Freezing one spin at a time: a lower bound for an acyclic C₁₃H₁₅ anion in the Hubbard model

The neutral parent is C₁₃H₁₅, with the SMILES [CH2]C(=C)C(=C)C=CC=CC=CC=C. Its 13 carbons, numbered in that order, have one π orbital each, and the 12 bonds are 1–2–3, 4–5, 6–7–…–13, 2–4 and 4–6. The Hamiltonian is H = −t Σ hᵢⱼ + U Σ nᵢ↑nᵢ↓, where hᵢⱼ = Σσ (c†ᵢσ cⱼσ + h.c.) hops along a bond. Here t = 1 and U = 1, so energies are in units of t.

We bound E₀, the lowest energy of this finite lattice model with 14 π electrons, from below using only 13×13 matrices.

Bounds are rounded outwards (lower ones down, upper ones up), unless marked “about”. Gaps and percentages come from the printed numbers.

The Hückel levels are ±2.093, ±1.848, ±1.514, ±1.118, ±0.765, ±0.282 and 0, so 14 free electrons close a shell below a gap of 0.282. Minimizing the one-body part and the interaction separately gives about −14.24. From above, the best determinant found gives −11.374 and a matrix-product state of bond dimension 200 gives E₀ ≤ −11.632, a correlation energy of 0.258.

Every multiplet has a state with seven electrons of each spin. Write H = H↑ + H↓, where H↑ has the up spins' one-body terms and half of the interaction. The down electrons don't move in H↑ (a Falicov–Kimball model), so its minimum is found by freezing them on seven atoms, raising those by 0.5, and filling the lowest seven levels. H↓ has the same minimum. There are 1,716 patterns, in 1,254 symmetry classes, and all were bounded in interval arithmetic in 0.1 s. These are the lowest eight and the highest two. A bond is cut if just one of its ends holds a frozen electron.

frozen on | equivalent patterns | bonds cut | moving electrons there | energy ≥
{2, 4, 5, 6, 8, 10, 12} | 1 | 9 | 2.80 | −6.0570
{2, 5, 6, 7, 8, 10, 12} | 1 | 10 | 2.83 | −6.0480
{2, 4, 7, 9, 11, 12, 13} | 1 | 9 | 2.85 | −6.0443
{2, 5, 6, 8, 9, 10, 12} | 1 | 10 | 2.85 | −6.0415
{2, 4, 7, 9, 10, 11, 13} | 1 | 9 | 2.87 | −6.0355
{2, 5, 6, 8, 10, 11, 12} | 1 | 10 | 2.87 | −6.0344
{2, 4, 7, 8, 9, 11, 13} | 1 | 9 | 2.89 | −6.0295
{2, 4, 5, 7, 9, 11, 13} | 1 | 10 | 2.90 | −6.0258
{1, 2, 3, 6, 7, 8, 11} | 1 | 5 | not unique | −5.6815
{1, 2, 3, 4, 5, 8, 11} | 1 | 5 | not unique | −5.6788

With {2, 4, 5, 6, 8, 10, 12} frozen, the filled levels are −1.736, −1.585, −1.282, −0.869, −0.473, −0.111 and 0, and the next is 0.630. Before rounding, the filled levels add up to the table's first energy, so E₀ ≥ 2×(−6.0570) = −12.1140. That closes 82% of the distance from −14.24 to the upper bound and leaves 187% of the correlation energy.

Nothing yet makes the frozen and the moving electrons share one density, as the two spins do at Sᶻ = 0 in any multiplet. Adding Σ wᵢ(nᵢ↑ − nᵢ↓) to H↑ and subtracting it from H↓ leaves H unchanged, and keeps the halves mirror images. A moving electron now pays wᵢ and a frozen one −wᵢ. The table gives mean densities per spin and atom for the pattern above, each rounded on its own, and tuned values of w, with w₁ = 0.

equivalent atoms | frozen | moving | trial state | w
1, 3 | 0 | 0.80 | 0.72 | 0
2 | 1 | 0.42 | 0.54 | −0.11
4 | 1 | 0.51 | 0.50 | −0.09
5 | 1 | 0.36 | 0.51 | −0.06
6 | 1 | 0.36 | 0.50 | −0.07
7 | 0 | 0.62 | 0.50 | −0.09
8 | 1 | 0.36 | 0.50 | −0.08
9 | 0 | 0.64 | 0.50 | −0.08
10 | 1 | 0.38 | 0.50 | −0.09
11 | 0 | 0.65 | 0.50 | −0.07
12 | 1 | 0.40 | 0.50 | −0.09
13 | 0 | 0.69 | 0.50 | −0.07

lowest patterns now | bonds cut | filled levels' sum ≥ | Σw over the pattern | energy ≥
{1, 3, 4, 7, 9, 10, 12} | 11 | −6.3608 | −0.44 | −5.9208
{1, 3, 4, 7, 8, 10, 12} | 11 | −6.3602 | −0.44 | −5.9202
{1, 2, 3, 4, 7, 10, 12} | 8 | −6.3884 | −0.47 | −5.9184
{1, 5, 6, 8, 9, 11, 13} | 9 | −6.3475 | −0.43 | −5.9175
{1, 4, 5, 6, 8, 10, 12} | 9 | −6.3967 | −0.48 | −5.9167
{1, 2, 3, 4, 7, 9, 12} | 8 | −6.3733 | −0.46 | −5.9133

So E₀ ≥ 2×(−5.9208) = −11.8416, and the gap shrinks by 57%, to 81% of the correlation energy. For other U and electron numbers N the same steps give:

U | N | a lowest pattern at w = 0 | bonds cut | E₀ ≥ | with tuned w | E₀ ≤ (determinant)
−4 | 14 | {1, 3, 4, 7, 9, 11, 13} | 12 | −36.066 | −35.849 | −33.596
0.5 | 14 | {2, 4, 5, 6, 8, 10, 12} | 9 | −13.589 | −13.420 | −13.304
2 | 14 | {2, 4, 5, 6, 8, 10, 12} | 9 | −9.550 | −9.165 | −7.910
4 | 14 | {2, 4, 5, 6, 8, 10, 12} | 9 | −5.412 | −4.873 | −2.427
8 | 14 | {2, 4, 5, 6, 8, 10, 12} | 9 | 0.820 | 1.402 | 4.012
16 | 14 | {2, 4, 5, 6, 8, 10, 12} | 9 | 10.499 | 10.950 | 13.128
1 | 12 | {1, 3, 7, 9, 11, 13} | 9 | −13.114 | −12.842 | −12.374
1 | 16 | {2, 4, 6, 7, 8, 9, 10, 12} | 6 | −10.383 | −9.951 | −9.677